A donor in a prolate valley and a magnetic field

The masses along x, y and z are 1, 1 and 2. In effective atomic units H = ½(p_x + A_x)² + ½(p_y + A_y)² + 0.25p_z² − 1/r, with A = 0.025(−y, x, 0) for a field B = 0.05. Enclose E, the second level with L_z = m = −1 and odd parity under z → −z, in the 3D continuum.

Bounds are rounded outwards (lower ones down, upper ones up). Gaps and percentages come from the printed numbers.

Without the attraction the spectrum starts at E₀ = 0.025, the lowest Landau level.

Lowering every inverse mass to 0.5 and dropping the harmonic term leaves a Coulomb level with n = 4, so E ≥ −1/(2·0.5·4²) − 0.025 ≥ −0.08750.

To prove E ≥ ε, show that H − ε has at most one negative eigenvalue. For a share t of the kinetic energy, write H − ε = [t(p² + λ²)/2 − 1/r] + W. The bracket is diagonal in the Sturmians, which are Coulomb functions with the common exponent λ and ⟨1/r⟩ = 1. Its entries are tλn − 1, with n = radial nodes + ℓ + 1, so only the first few are negative. W is a sum of squares ‖Xψ‖². Projecting each Xψ on a few Sturmians can only lower it, and leaves a finite matrix (Bazley–Fox).

Take t = 0.5, λ = 0.44 and ε = −0.04841, so that W = 0.25|p_x − ip_y − 0.025i(x − iy)|² + 0.00015625(x² + y²) + 0.00001 in this sector, where |X|² means X†X. Drop the last term, which is positive. Let c₁ to c₈ be ψ's coefficients on (nℓ) = 3d, 4d, 5d, 5g, 6d, 6g, 7d, 7g. The bracket is nonnegative on all others, and on these it gives
  −0.34c₁² − 0.12c₂² + 0.1c₃² + 0.1c₄² + 0.32c₅² + 0.32c₆² + 0.54c₇² + 0.54c₈².
Projected on n ≤ 5, the term in |p_x − ip_y − 0.025i(x − iy)|² adds
  0.05690(c₁ + 1.328c₂ + 0.1302c₃ + 1.183c₄ − 0.8481c₅ + 0.8487c₆ + 0.1334c₇ − 0.1649c₈)²
  + 4.421e-5(c₂ + 66.65c₃ − 33.11c₄ − 51.56c₅ + 55.91c₆ + 6.943c₇ − 8.582c₈)².
The term in x² + y² adds
  0.04402(c₁ − (√6/2)c₂ + (√21/7)c₃ − (5√14/28)c₄ − (√14/28)c₅ + (√35/28)c₆)²
  + 0.06603(c₂ − (3√14/7)c₃ + (5√21/63)c₄ + (3√21/14)c₅ − 0.7476c₆ − (√21/21)c₇ + 0.2697c₈)²
  + 0.02861(c₃ − (31√6/52)c₅ + (3√6/13)c₇)²
  + 0.03312(c₄ − (7√10/26)c₆ + (2√55/65)c₈)²
  + 0.006667(c₅ − (2/3)c₇)²
  + 0.02134(c₆ − (√22/11)c₈)².
The sum has the diagonal −0.239, 0.112, 0.515, 0.290, 0.611, 0.583, 0.558, 0.555. Eliminating c₈ down to c₁ gives the pivots 0.555, 0.558, 0.575, 0.523, 0.279, 0.275, 0.015, −0.255. With only one negative pivot, E ≥ −0.04841.

Now every square is projected on n ≤ N + 1. The upper bound is Rayleigh–Ritz's on n ≤ N, with its own λ, and both are checked in interval arithmetic.
N | functions | λ | t | lower | upper | gap/binding | seconds, given λ
4 | 2 | 0.45 | 0.47 | −0.0481 | −0.026 | 0.34 | 0.06
5 | 4 | 0.6 | 0.288 | −0.0413 | −0.03930 | 0.031 | 0.06
7 | 9 | 0.6 | 0.28 | −0.04016 | −0.03988 | 0.0043 | 0.06
9 | 16 | 0.8 | 0.17 | −0.040057 | −0.0400424 | 2.2e-4 | 0.06
12 | 30 | 0.8 | 0.17 | −0.04004712 | −0.04004665 | 7.2e-6 | 0.06
16 | 56 | 1 | 0.11 | −0.040046770 | −0.040046748 | 3.4e-7 | 0.07
The binding energy obeys 0.065046748 ≤ E₀ − E ≤ 0.065046770, and relative gaps use its lower end. The earlier lower bounds fall short of the best upper one by 73% (heaviest mass) and 13% (the worked projection).

At N = 9 and ε = −0.040057, W = 0.415|p_x − ip_y − 0.025i(x − iy)|² + 0.000053125(x² + y²) + 0.165p_z² + 0.002157. Without the term in |p_x − ip_y − 0.025i(x − iy)|², the bound is −0.097; without x² + y², the bound is −0.0434; without p_z², the bound is −0.073.

Keeping only the lowest angular momenta (up to max ℓ + 1 in the projections), at N = 9 and the same λ, with t searched afresh:
max ℓ | its weight in ψ at N = 16 (uncertified) | lower | upper
2 | 0.7576 | −0.051 | −0.0302
4 | 0.2410 | −0.04019 | −0.03989
6 | 0.0013 | −0.040060 | −0.040035

The best Ritz function's moments (uncertified) are ⟨1/r⟩ ≈ 0.104, ⟨x² + y²⟩ ≈ 59.0, ⟨z²⟩ ≈ 97.5, ⟨p_x² + p_y²⟩ ≈ 0.0863 and ⟨p_z²⟩ ≈ 0.109.

Other levels, bounded the same way:
sector | level | lower | upper | level − E ≥ | ≤
m = 0, even in z | 1 | −0.620255 | −0.620233 | −0.580209 | −0.580186
m = 0, odd in z | 1 | −0.183387 | −0.183382 | −0.143341 | −0.143335
m = −1, even in z | 1 | −0.160723 | −0.160718 | −0.120677 | −0.120671
m = −1, odd in z | 1 | −0.085454 | −0.085453 | −0.045408 | −0.045406

Varying B:
B | E₀ | binding at least | at most
0.015 | 0.0075 | 0.052644 | 0.052646
0.035 | 0.0175 | 0.060692 | 0.060694
0.05 | 0.025 | 0.065046 | 0.065047
0.07 | 0.035 | 0.069778 | 0.069780